The scattering parameter of the finite-range potential r²(1 − r)² in two dimensions, |m| = 1, bounded by its Born series

In the continuum in two dimensions, H = −∇² + g v(r) (ħ = 1, mass ½), with v(r) = r²(1 − r)² for r < 1 and v = 0 beyond. At zero energy and |m| = 1 the radial function R approaches r − a/r. How tightly do N Born terms confine a at g = 4000 and g = −132, and what changes with |m| = 2?

Bounds are rounded outwards (lower ones down, upper ones up), as is the limit on the eigenvalues x, but coefficients in formulas go to the nearest. Percentages, except shares of μ, come from the printed numbers.

Expand R/r = Σ(−g)ⁿfₙ from the free solution f₀ = 1. Later orders are bounded and solve −fₙ₊₁″ − 3fₙ₊₁′/r = v fₙ with fₙ₊₁′(1) = −2fₙ₊₁(1). Then a = m₀g − m₁g² + m₂g³ − …, with mₙ = fₙ₊₁(1).

v f₀ = r² − 2r³ + r⁴
f₁ = 1/120 − r⁴/24 + 2r⁵/35 − r⁶/48
m₀ = 1/336 ≈ 0.002976190
v f₁ = r²/120 − r³/60 + r⁴/120 − r⁶/24 + 59r⁷/420 − 99r⁸/560 + 83r⁹/840 − r¹⁰/48
f₂ = 89/1663200 − r⁴/2880 + r⁵/2100 − r⁶/5760 + r⁸/1920 − 59r⁹/41580 + 33r¹⁰/22400 − 83r¹¹/120120 + r¹²/8064
m₁ = 7/411840 ≈ 0.00001699689
m₂ ≈ 1.016330×10⁻⁷, m₃ ≈ 6.115622×10⁻¹⁰, m₄ ≈ 3.683660×10⁻¹², m₅ ≈ 2.219166×10⁻¹⁴, m₆ ≈ 1.336941×10⁻¹⁶

These are moments of a positive measure μ on the eigenvalues x of the Birman–Schwinger kernel K = √v (−∇²)⁻¹ √v, and a = ∫ g dμ/(1 + gx). Here Tr K = 1/120 ≈ 0.0083333 and Tr K² = 5/133056 ≈ 0.000037578, which exceeds each x², so 0 < x < 1/163. For g > −163, Jensen's inequality for dμ shows that (g/336)/(1 + 49g/8580) is below a for repulsion and above it for attraction. For x dμ it gives a ≤ g/336 − (7g²/411840)/(1 + 0.00597950g). For (1 − 163x)dμ, whose mean is (m₁ − 163m₂)/(m₀ − 163m₁) ≈ 0.00209394, it gives a ≥ 0.000312283g/(1 + 0.00209394g) + 0.00266391g/(1 + g/163). With m₀m₂ − m₁² ≈ 1.3585×10⁻¹¹, m₀m₃ − m₁m₂ ≈ 9.2681×10⁻¹⁴ and m₁m₃ − m₂² ≈ 6.5396×10⁻¹⁷, the two-point Gauss rule sharpens the first formula to (g/336 + 3.30796×10⁻⁶ g²)/(1 + 0.00682243g + 4.81391×10⁻⁶ g²). Decimals are shown rounded, while these formulas, the Born sums and the bounds use unrounded ones. The tables use such rules for N moments, fixing nodes at the ends of the range as needed (Radau, Lobatto), and gaps are relative to a as found by direct integration.

At g = 4000 the series diverges, its radius being below m₀/m₁ ≈ 175.1:
N | Born sum | lower | upper | gap
1 | 11.90 | 0.466 | 12.0 | 1800%
2 | −260.0 | 0.499 | 1.257 | 118%
3 | 6244 | 0.550 | 0.991 | 69%
4 | −150300 | 0.615 | 0.910 | 46%
5 | 3622000 | 0.617 | 0.662 | 7.0%
6 | −8.728×10⁷ | 0.6379 | 0.660 | 3.5%
7 | 2.103×10⁹ | 0.6381 | 0.6416 | 0.55%
Direct integration (uncertified) gives 0.6405, so the upper bound has 91% of the slack at N = 4. The hard sphere's a ≤ 1 beats the upper bound up to N = 2.

At g = −132 the sector has no bound state, since 132 < 163:
N | Born sum | lower | upper | gap
1 | −0.3929 | −2.07 | −0.39 | 92%
2 | −0.6890 | −1.96 | −1.59 | 20%
3 | −0.9228 | −1.906 | −1.798 | 5.9%
4 | −1.108 | −1.871 | −1.82863 | 2.3%
5 | −1.256 | −1.8321 | −1.829330 | 0.15%
6 | −1.373 | −1.82949 | −1.82936021 | 0.0071%
Direct integration (uncertified) gives −1.82936060, so the four-term sum misses by 39% and the Gauss rule by 0.040%.

With |m| = 2, R approaches r² − a/r², R/r² = Σ(−g)ⁿfₙ, f₀ = 1 and −fₙ₊₁″ − 5fₙ₊₁′/r = v fₙ with fₙ₊₁′(1) = −4fₙ₊₁(1):
v f₀ = r² − 2r³ + r⁴
f₁ = 1/240 − r⁴/32 + 2r⁵/45 − r⁶/60
m₀ = 1/1440 ≈ 0.0006944444
v f₁ = r²/240 − r³/120 + r⁴/240 − r⁶/32 + 77r⁷/720 − 197r⁸/1440 + 7r⁹/90 − r¹⁰/60
f₂ = 269/22809600 − r⁴/7680 + r⁵/5400 − r⁶/14400 + r⁸/3072 − 77r⁹/84240 + 197r¹⁰/201600 − 7r¹¹/14850 + r¹²/11520
m₁ = 11/7862400 ≈ 1.399064×10⁻⁶
m₂ ≈ 3.191950×10⁻⁹, m₃ ≈ 7.483259×10⁻¹²
Now Tr K = 1/240 ≈ 0.0041667 and Tr K² = 71/11404800 ≈ 6.2254×10⁻⁶, so 0 < x < 1/400. For g > −400, 0.000211583g/(1 + 0.000907024g) + 0.000482861g/(1 + g/400) ≤ a ≤ g/1440 − (11g²/7862400)/(1 + 0.00228149g). At g = 4000 that is 0.358 ≤ a ≤ 0.568, around the integrated 0.412, a gap of 51% instead of 69%. The Gauss rule (g/1440 + 5.58935×10⁻⁷ g²)/(1 + 0.00281952g + 1.08394×10⁻⁶ g²) gives a ≥ 0.395. Numerically, the largest x is 1/422.4 instead of 1/166.0, and its share of μ 81% instead of 94%.